Moment bounds for a linear bridge between two e_g¹ ions

The cluster has five orbitals and four electrons, with model parameters in eV:
- ion A: orbitals z² and x²−y² at ε = 1.4, with z² raised by 0.3; U = 5, J = 0.8
- ligand L: orbital z at ε = −4; U = 4
- ion B: orbitals z² and x²−y² at ε = 1.4; U = 5, J = 0.8
Each atom has Σ εᵢnᵢ + U Σ nᵢ↑nᵢ↓, plus Kanamori's (U − 5J/2)nᵢnⱼ − 2J Sᵢ·Sⱼ + J(c†ᵢ↑c†ᵢ↓cⱼ↓cⱼ↑ + h.c.) for each pair of its orbitals. The hopping −t Σσ (c†ᵢσ cⱼσ + h.c.) has t = 1.5 for A(z²)–L(z) and B(z²)–L(z).

E(S) is this finite model's lowest energy with total spin S, measured from −1.2 eV, the rounded minimum without hopping. Do high-degree operators on single atoms or bilinears between atoms give the better lower bound?

Bounds are rounded outwards (lower ones down, upper ones up). Gaps and percentages come from the printed numbers, and those marked ≤ are rounded up.

Writing n(s) for n electrons with spin s, the interacting atoms have these lowest energies at and near their fillings:
- A: 0(0) at 0; 1(1/2) at 1.4; 2(0) at 7.246; 2(1) at 5.7
- L: 0(0) at 0; 1(1/2) at −4; 2(0) at −4
- B: 0(0) at 0; 1(1/2) at 1.4; 2(0) at 7; 2(1) at 5.4

Without hopping, a lowest state has 1(1/2) on A, 2(0) on L and 1(1/2) on B, at 1.4 − 4 + 1.4. With it, numerical eigenvectors give E(0) ≤ −1.62074, E(1) ≤ −1.61922 and E(2) ≤ 3.5929. For certified lower bounds we minimize ⟨H⟩ over symmetric moments that make ⟨X†Y⟩ positive semidefinite for X and Y in one list for the whole cluster, in a state annihilated by Σnᵢ − 4, by the total Sᶻ − S and S⁺, and by operators that lead to an impossible sector. The list always has 1, c, c† and the bilinears within each atom.

One route adds the bilinears between atoms, which gives the D, Q and G conditions. The other makes each interacting atom's density matrix positive, and adds the spin-½ parts of its cubic operators c†cc and quintic ones c†c†ccc, with adjoints, in which just one orbital, a hopping one, appears an odd number of times. For example, with A's orbitals numbered in order, the commutator of c₁↑ with that atom's energy is 1.7c₁↑ + 5n₁↓c₁↑ + 2.6n₂↑c₁↑ + 3.4n₂↓c₁↑ − 0.8S⁻₂c₁↓ + 0.8c†₁↓c₂↓c₂↑. Spin dressing adds Sᶻc↑ + S⁻c↓, with an ion's spin and another atom's hopping electron.

constraints | moments for each S | seconds | E(0) ≥ | E(1) ≥ | gap/|E(0)|
atomic density matrices | 49, 91 | 0.2 | −1.787 | −1.768 | 10%
those + cubic | 91, 175 | 0.4 | −1.6438 | −1.6249 | 1.4%
those + cubic + quintic | 163, 319 | 1.1 | −1.6335 | −1.6231 | 0.79%
DQG | 76, 165 | 0.4 | −1.6346 | −1.61923 | 0.86%
DQG + atomic density matrices | 82, 175 | 0.5 | −1.6335 | −1.61923 | 0.79%
both routes | 178, 367 | 1.8 | −1.6265 | −1.61923 | 0.36%
both + spin dressing | 218, 459 | 3.0 | −1.62124 | −1.61923 | 0.031%

For the singlet, which hopping takes down to −1.62 eV, the two routes do about equally well. The trial states put the triplet 1.52 meV above the singlet, and the table proves at least 1.51 meV. These are some uncertified optimal moments for S = 0, each rounded on its own, where a hop is Σσ (c†c + h.c.).

mean of | first row | with cubic | DQG | last row | trial state, symmetrized
electrons in A(z²) | 0.142 | 0.149 | 0.120 | 0.115 | 0.114
electrons in A(x²−y²) | 1.000 | 0.970 | 0.998 | 1.000 | 1.000
electrons in L(z) | 1.699 | 1.752 | 1.751 | 1.758 | 1.758
electrons in B(z²) | 0.160 | 0.196 | 0.134 | 0.128 | 0.127
electrons in B(x²−y²) | 1.000 | 0.934 | 0.997 | 1.000 | 1.000
spin squared on A | 0.927 | 0.865 | 0.859 | 0.854 | 0.854
spin squared on B | 0.950 | 0.877 | 0.871 | 0.866 | 0.865
hop A(z²)–L(z) | 0.981 | 0.904 | 0.894 | 0.887 | 0.886
hop L(z)–B(z²) | 1.042 | 0.941 | 0.940 | 0.932 | 0.932
spin product of A and B | −0.825 | −0.781 | −0.776 | −0.775 | −0.775

Scaling every hopping changes the comparison as follows.

S | factor | E(S) ≤ | with cubic | gap | DQG | gap
0 | 0.25 | −0.12381 | −0.12432 | 0.41% | −0.12411 | 0.24%
0 | 0.5 | −0.4701 | −0.4744 | 0.91% | −0.4731 | 0.64%
0 | 2 | −4.8051 | −4.8543 | 1.0% | −4.8323 | 0.57%
0 | 4 | −12.3549 | −12.4508 | 0.78% | −12.3807 | 0.21%
1 | 0.25 | −0.12379 | −0.12386 | 0.057% | −0.12380 | ≤0.01%
1 | 0.5 | −0.46995 | −0.47072 | 0.16% | −0.46996 | ≤0.01%
1 | 2 | −4.80003 | −4.8121 | 0.25% | −4.80004 | ≤0.01%
1 | 4 | −12.34667 | −12.3597 | 0.11% | −12.34668 | ≤0.01%